Two bosons in a one-dimensional trap with a point barrier

Two identical bosons A of mass 1 move on a continuous line, each in a harmonic trap with ħ = ω = 1, at whose centre sits a fixed point barrier B. Pairs repel by gδ(x − x′), with g(AA) = 10 and g(AB) = 1. E is the second level of even parity.

Bounds are rounded outwards (lower ones down, upper ones up). Gaps come from the printed numbers.

In mass-scaled coordinates this is a plane oscillator, where a pair of reduced mass μ makes a δ line of strength γ = g√μ: 10√(1/2) = 7.0711 for AA and 1√1 = 1.0000 for AB. Each ordering fills a wedge of angle φ, with cos²φ = (1/2) × 1/1² = 1/2 (45.00°) for AAB and φ = 90° for ABA. Free levels are 1, 3, 3, 5, 5, 5, 7, 7, …, and hard cores on all three pairs give 1 + 180°/45.00° in AAB, so 3 ≤ E ≤ 5.

In the free states with (2, 0) and (0, 2) quanta along and across AA, √π V = 7.0711 × [[1, 0], [0, 1/2]] + 2 × 1.0000 × [[3/8, 3/8], [3/8, 3/8]] ≈ [[7.821, 0.750], [0.750, 4.286]], with eigenvalues 4.133 and 7.974, so first order estimates 3 + 4.133/√π = 5.332, beyond even the hard-core value.

Weinstein weakens each line by letting it act on only n Hermite modes. With G their free resolvent, each negative eigenvalue of 1/γ + G(ε) is a level lifted above ε. Take ε = 3.09 and the mode exp(−x²/2), which leaves 2.59 for the motion across. On one line G = Γ(−1.045)/2Γ(−0.545) = −3.0607. Between lines √π G = Σⱼ C(2j, j) 4⁻ʲ cos²ʲφ/(2j + 1 − ε):
AA and AB: −1/2.09 − (1/4)/0.09 + (3/32)/1.91 + (5/128)/3.91 + (35/2048)/5.91 + …, so the whole series gives G = −1.8013
AB and the other AB: −1/2.09, so G = −0.2699.
On AA and the normalized sum of the AB modes (whose coupling to AA gains √2), 1/γ + G = [[0.1414 − 3.0607, −2.5474], [−2.5474, 1.0000 − 3.0607 − 0.2699]], with eigenvalues −5.19 and −0.061. Of three free levels under 3.09, one can stay, so E ≥ 3.09. At 3.14, [[−1.789, −1.746], [−1.746, −1.194]] lifts one of three, too few.

Rayleigh–Ritz with polynomials in each wedge's polar coordinates gives upper bounds. Gaps are relative to the shift from 3, about 1.01.
n | trial functions | lower | upper | gap | time
1 | hard cores | 3.09 | 5.00 | 189% | 90 ms
2 | 15 | 4.00 | 4.11 | 11% | 90 ms
4 | 45 | 4.0110 | 4.0126 | 0.16% | 0.11 s
8 | 91 | 4.01210 | 4.01252 | 0.042% | 0.17 s
16 | 191 | 4.01238 | 4.01252 | 0.014% | 0.34 s
32 | 305 | 4.012471 | 4.012515 | 0.0044% | 0.73 s
So 4.012471 ≤ E ≤ 4.012515. Eight modes give 3.000 without AA (whose trial ⟨V⟩ is 0.225) and 3.777 without AB (whose trial ⟨V⟩ is 0.185).

The same methods enclose the other low levels of this symmetry.
level | free | bounds (lower at n = 8) | all cores hard
lowest | 1 | [2.31616, 2.31710] | 1 + 180°/90.00° ≈ 3.000 in ABA
third | 3 | [4.2662, 4.2684] | 3 + 180°/90.00° ≈ 5.000 in ABA
fourth | 5 | [5.93698, 5.93796] | 3 + 180°/45.00° ≈ 7.000 in AAB
fifth | 5 | [6.11742, 6.11764] | 5 + 180°/90.00° ≈ 7.000 in ABA
sixth | 5 | [6.2261, 6.2299] | 1 + 540°/90.00° ≈ 7.000 in ABA

Scaling all couplings:
g(AA), g(AB) | lower at n = 16 | upper
1, 0.1 | 3.2188076 | 3.2188127
5, 0.5 | 3.733765 | 3.733846
20, 2 | 4.30228 | 4.30247
100, 10 | 4.81090 | 4.81105